Consistent marginals for the spin-(½, ½, 1) Heisenberg bond-alternating diamond chain

Each cell n ∈ ℤ has spins aₙ, bₙ and cₙ of lengths ½, ½ and 1 (ħ = 1), and

H = Σₙ [−aₙ·bₙ − aₙ·cₙ + 0.5 (bₙ·aₙ₊₁ + cₙ·aₙ₊₁) + 0.75 bₙ·cₙ].

Bound the ground-state energy per cell, e, by requiring a cluster's density matrix to look translation invariant.

Gaps and percentages come from the printed, rounded numbers, unless stated otherwise.

On the consecutive sites a₁, b₁, c₁, a₂, b₂, c₂, a₃ (written a₁…a₃), sharing each term equally among its copies gives

K = −(1/2) (a₁·b₁ + a₂·b₂ + a₁·c₁ + a₂·c₂) + (1/4) (b₁·a₂ + b₂·a₃ + c₁·a₂ + c₂·a₃) + (3/8) (b₁·c₁ + b₂·c₂),

whose translates add up to H. The lowest sectors of K begin at −1.268323 for total spin ½ (19 multiplets), −1.109 for 3/2 (24) and −0.920 for 5/2 (16). So e ≥ −1.26833 (bounds are verified and rounded outwards). Averaged over translations, the true state has the same reduced density matrix (marginal) on a₁…a₂ and a₂…a₃, and minimizing ⟨K⟩ under that condition raises the bound to −1.25880. To see what matters, each row below requires one more operator to have the same mean on all its copies in the cluster. Each was picked for its gain and simplicity, from up to 13 tried at that step.

operator | copies' means in the previous optimal density matrix | e ≥ | part of the full gain so far | lost if only this row is dropped (from unrounded values)
{bₙ·cₙ, cₙ·aₙ₊₁} (anticommutator) | 1.51, 1.78 | −1.25957 | 92% | 63%
(aₙ·cₙ)(bₙ·aₙ₊₁) | 0.101, 0.083 | −1.25900 | 98% | 0.7%
{aₙ·cₙ, cₙ·bₙ} (anticommutator) | −0.562, −0.549 | −1.25886 | 99% | 2%

The multipliers of these conditions add terms that cancel between translates. Rounded, they give the certificate

K′ = −0.5 a₁·b₁ − 0.5 a₂·b₂ − 0.5 a₁·c₁ − 0.5 a₂·c₂ + 0.25 b₁·a₂ + 0.25 b₂·a₃ + 0.25 c₁·a₂ + 0.25 c₂·a₃ + 0.375 b₁·c₁ + 0.375 b₂·c₂ − 0.05 {b₁·c₁, c₁·a₂} + 0.05 {b₂·c₂, c₂·a₃} + 0.05 (a₁·c₁)(b₁·a₂) − 0.05 (a₂·c₂)(b₂·a₃).

The multiplier of {aₙ·cₙ, cₙ·bₙ} rounds to zero. The lowest sectors of K′ begin at −1.25913 for total spin ½, −1.138 for 3/2 and −0.924 for 5/2. So e ≥ −1.25913. The last row's −1.25886 uses the multipliers before rounding, and the full −1.25880 uses all the conditions, in separate certificates.

On a₁…b₃, equal shares give −1.358, and equal marginals on a₁…b₂ and a₂…b₃ give −1.257.

operator | copies' means in the previous optimal density matrix | e ≥ | part of the full gain so far | lost if only this row is dropped (from unrounded values)
aₙ·bₙ | −0.15, −0.13, 0.22 | −1.2683 | 89% | 44%
{bₙ·cₙ, cₙ·aₙ₊₁} (anticommutator) | 1.51, 1.78 | −1.2595 | 98% | 9%
{bₙ·cₙ, cₙ·bₙ₊₁} (anticommutator) | −0.22, −0.13 | −1.259 | 98% | 0.9%
(aₙ·cₙ)(bₙ·aₙ₊₁) | 0.101, 0.079 | −1.2581 | 99% | 0.9%

Rounded, the multipliers of these conditions give

K″ = −0.52 a₁·b₁ − 0.44 a₂·b₂ − 0.04 a₃·b₃ − 0.5 a₁·c₁ − 0.5 a₂·c₂ + 0.25 b₁·a₂ + 0.25 b₂·a₃ + 0.25 c₁·a₂ + 0.25 c₂·a₃ + 0.375 b₁·c₁ + 0.375 b₂·c₂ − 0.06 {b₁·c₁, c₁·a₂} + 0.06 {b₂·c₂, c₂·a₃} − 0.02 {b₁·c₁, c₁·b₂} + 0.02 {b₂·c₂, c₂·b₃} + 0.08 (a₁·c₁)(b₁·a₂) − 0.08 (a₂·c₂)(b₂·a₃).

The lowest sectors of K″ begin at −1.257 for total spin 0, −1.2588004 for 1 and −1.175 for 2. So e ≥ −1.25881. The last row's −1.2581 uses the multipliers before rounding, and the full −1.257 uses all the conditions, in separate certificates.

Matrix-product states of bond dimension χ give e ≤ −1.189 (χ = 2), −1.212 (χ = 4), −1.2457 (χ = 8) and −1.2458 (χ = 16 to 32). The best product state found has −0.8438, so the correlation energy is about 0.4020. The table's three lower bounds impose no condition, equal means for the terms of H, and equal marginals. The gap from the third to −1.2458 is given relative to the correlation energy.

best cluster tried of each length | states | no condition | terms of H | marginals | gap | time
a₁…a₂ | 24 | −1.287 | −1.287 | −1.287 | 10% | 0.04 s
a₁…b₂ | 48 | −1.467 | −1.287 | −1.287 | 10% | 0.06 s
a₁…c₂ | 144 | −1.287 | −1.287 | −1.287 | 10% | 0.07 s
a₁…a₃ | 288 | −1.26833 | −1.2588 | −1.25880 | 3.2% | 0.1 s
a₁…b₃ | 576 | −1.358 | −1.2588 | −1.257 | 2.8% | 0.2 s
a₁…c₃ | 1728 | −1.2539 | −1.2507 | −1.2502 | 1.1% | 0.4 s
a₁…a₄ | 3456 | −1.262 | −1.2497 | −1.2494 | 0.90% | 2 s

Hence −1.2494 ≤ e ≤ −1.2458. The lower bound comes from the marginals on a₁…a₄, by a separate certificate that is not printed. On a₁…a₄, operators outside H close 8% of the gap left at −1.2497.

uncertified mean | optimum on 7 spins | on 10 | trial state
aₙ·bₙ | −0.069 | −0.066 | −0.064
aₙ·cₙ | 0.277 | 0.265 | 0.257
bₙ·aₙ₊₁ | 0.201 | 0.200 | 0.202
cₙ·aₙ₊₁ | −0.802 | −0.802 | −0.807
bₙ·cₙ | −1.000 | −1.000 | −1.000
{bₙ·cₙ, cₙ·aₙ₊₁} | 1.604 | 1.604 | 1.614
(aₙ·cₙ)(bₙ·aₙ₊₁) | 0.094 | 0.086 | 0.080
{aₙ·cₙ, cₙ·bₙ} | −0.555 | −0.530 | −0.515

The optimum has entropy 1.00 bits on a₁…a₃ but 1.37 on a₁…a₂, a drop that no translation-invariant state can have. On a₁…a₄ the drop is 0.44 bits.

With coefficient g on O = bₙ·cₙ, equal marginals within a₁…c₃ and freshly optimized trial states with χ ≤ 16 give:

g | e ≥ | e ≤ | product state | gap | ⟨O⟩ at the optimum | in the trial state
0.375 | −1.084 | −1.066 | −0.938 | 14% | 0.500 | 0.500
0.75 | −1.2502 | −1.2458 | −0.8438 | 1.1% | −1.000 | −1.000
1.125 | −1.6252 | −1.6208 | −0.9531 | 0.66% | −1.000 | −1.000
1.5 | −2.0002 | −1.9958 | −1.1250 | 0.51% | −1.000 | −1.000
2.25 | −2.7502 | −2.7458 | −1.5000 | 0.35% | −1.000 | −1.000